20 spin-½ electrons on Haldane's sphere at 2l = 13 with gate-screened repulsion, total spin 0

N = 20 spin-½ electrons share the 14 orbitals of one Landau level on a sphere, a finite shell with l = 13/2. That is one flux quantum below the value 2l = (3/4) N − 1 of the singlet ν = 4/3 state. With n_m the number of pairs of angular momentum 2l − m (spin triplets for odd m, singlets otherwise), and Haldane's pseudopotentials V_m as coefficients,
H = 0.7193 n₀ + 0.2693 n₁ + 0.1677 n₂ + 0.1221 n₃ + 0.0964 n₄ + 0.0803 n₅ + 0.0695 n₆ + 0.0618 n₇ + 0.0564 n₈ + 0.0524 n₉ + 0.0495 n₁₀ + 0.0475 n₁₁ + 0.0463 n₁₂ + 0.0457 n₁₃.
These are the rounded values for 1/r − 1/√(r² + 16) (in units of e²/εℓ) in the n = 0 Landau level, with r the chord in magnetic lengths ℓ and radius √(13/2). There is no neutralizing background. Bound the lowest energy E with total spin S = 0.

Bounds are rounded outwards (lower ones down, upper ones up), and the certificate's constant down. Gaps come from the printed numbers.

The 14 numbers n_m ≥ 0 sum to 190, of which S(S + 1)/2 + 3N(N − 2)/8 = 135 are triplets. Spread evenly over the pair states they give 32.406, the mean energy of all 273,273 states with S = S_z = 0. The best S = 0 vector in 39,131 occupation states (47 s) gives E ≤ 30.622. Gaps to the upper bound are given as shares of the 1.784 gained below that mean.

Minimizing ⟨H⟩ over mean n_m, under conditions that every state obeys, bounds E from below. The rank-k density multipole has the square G_k = 20 + 2 Σ R_k(m) n_m ≥ 0, where the 6j symbol in R_k(m) = 14(−1)^m{13/2 13/2 13−m; 13/2 13/2 k} makes it a polynomial in x = (13 − m)(14 − m)/97.5 − 1: R₁ = x, R₂ = (195 x² + 2 x − 65)/128. The spin density gives G′_k = 60 + 2 (Σ_triplet − 3 Σ_singlet) R_k n_m ≥ 0. The eight holes form h_m = n_m − (3/7) w_m ≥ 0 pairs in a channel of w_m states, so n₀ ≥ 81/7, n₁ ≥ 225/7, n₂ ≥ 69/7 and so on.
With G₁ alone, the minimum 19.310 has n₃ ≈ 75.79, n₄ = 55 and n₅ ≈ 59.21, where R₁ ≈ 0.128, −0.077, −0.262 and G₁ = 0.
With G₁ and G₂ alone, the minimum 23.607 has n₁ ≈ 9.26, n₂ = 55, n₃ ≈ 80.41 and n₁₃ ≈ 45.33, where R₂ ≈ 0.050, −0.312, −0.481, 1.000 and G₁ = G₂ = 0.
With G₁, …, G₃ alone, the minimum 26.422 has n₁ ≈ 43.22, n₂ = 55, n₃ ≈ 0.614, n₇ ≈ 75.33 and n₉ ≈ 15.84, where R₃ ≈ −0.356, −0.450, −0.221, 0.411, −0.043 and G₁ = G₂ = G₃ = 0.
With G₁, …, G₄ alone, the minimum 27.292 has n₁ ≈ 65.83, n₂ ≈ 9.18, n₅ ≈ 48.15, n₆ ≈ 45.82, n₇ ≈ 0.885 and n₁₃ ≈ 20.14, where R₄ ≈ −0.485, −0.112, 0.188, −0.128, −0.378, 1.000 and G₁ = G₂ = G₃ = G₄ = 0.
Each row gives the bound, and the multipole that its minimum violates most (relative to its constant term), both from unrounded n_m.
conditions | E ≥ | gap | worst multipole | time
G_k, k ≤ 1 | 19.310 | 634% | G₂ = −156 | <1 ms
G_k, k ≤ 2 | 23.607 | 393% | G₃ = −162 | <1 ms
G_k, k ≤ 3 | 26.422 | 235% | G₄ = −100 | 1 ms
G_k, k ≤ 4 | 27.292 | 187% | G₅ = −129 | 2 ms
G_k, k ≤ 5 | 28.967 | 93% | G₆ = −80 | 2 ms
G_k, k ≤ 6 | 29.406 | 68% | G₇ = −60 | 3 ms
G_k, k ≤ 8 | 29.538 | 61% | G₉ = −41 | 4 ms
G_k, k ≤ 10 | 29.542 | 61% | G′₂ = −87 | 4 ms
G_k, k ≤ 12 | 29.542 | 61% | G′₂ = −70 | 5 ms
all G_k, G′_k | 29.543 | 60% | all ≥ 0 | 10 ms
+ holes | 30.413 | 12% | all ≥ 0 | 20 ms
Onsager's choice, subtracting the potential's own multipole expansion, gives 29.531 (gap 61%).

A rounded certificate for the full linear program subtracts
0.083 G₁ + 0.0427 G₂ + 0.0129 G₃ + 0.3619 h₀ + 0.0271 h₁ + 0.0023 h₄ + 0.0021 h₅ + 0.0015 h₆ + 0.0014 h₁₀ + 0.0024 h₁₁ + 0.004 h₁₂ + 0.0044 h₁₃ + 0.0004 (triplets − 135)
from H, leaving the constant 2.445471 and pair energies ≥ 0.147111. So E ≥ 190·0.147111 + 2.445471 ≥ 30.396. The best trial state's excess of 0.226 over that sits, by unrounded values, in h₁ (36%), G₂ (23%), G₃ (19%), G₁ (5%) and h₅ (3%), with the other 14% in smaller terms. The unrounded certificate, which isn't printed, proves the stronger 30.413.

For cubic O, O†O + OO† has no three-body part, so it constrains the n_m too. Its positivity for O = a†a†a† (T1: 34 blocks up to 5×5, 50 ms) leaves the bound as it is. Adding O = a†a†a (T2: 39 blocks up to 14×14, 0.2 s) gives 30.516 (gap 5.9%). In all, 30.516 ≤ E ≤ 30.622, with the lower bound from the run with T2, whose own certificate isn't printed.

The mean n_m for m ≤ 9 at each optimum, and the structure factor from all the unrounded n_m (uncertified):
m | x | spread evenly | linear program | + T1, T2 | best trial
0 | 0.87 | 14.14 | 11.57 | 11.57 | 11.58
1 | 0.60 | 37.09 | 32.14 | 33.78 | 35.11
2 | 0.35 | 12.05 | 17.00 | 15.77 | 14.57
3 | 0.13 | 31.15 | 36.97 | 33.23 | 31.83
4 | −0.08 | 9.95 | 8.14 | 9.85 | 10.17
5 | −0.26 | 25.22 | 21.86 | 24.46 | 25.51
6 | −0.43 | 7.86 | 6.43 | 7.03 | 7.54
7 | −0.57 | 19.29 | 19.15 | 20.08 | 19.76
8 | −0.69 | 5.76 | 7.57 | 5.63 | 5.75
9 | −0.79 | 13.35 | 17.16 | 14.56 | 13.81
G_k/20 for k = 1, …, 12, linear program: 0, 0, 0, 0.24, 1.27, 0.50, 0.19, 0.36, 0.10, 0.40, 0.43, 0.18.
+ T1, T2: 0.00, 0.02, 0.10, 0.37, 0.72, 0.49, 0.39, 0.34, 0.34, 0.34, 0.30, 0.24.
Best trial: 0.01, 0.06, 0.17, 0.35, 0.49, 0.44, 0.41, 0.37, 0.34, 0.32, 0.30, 0.29.

The same conditions, spin by spin:
S | E ≥ | E ≤
0 | 30.516 | 30.622
1 | 30.520 | 30.618
2 | 30.529 | 30.602
3 | 30.547 | 30.651
4 | 30.592 | 30.685
No spin is excluded for the ground state. A Zeeman term −B S_z forces S = 4 when B > 0.138.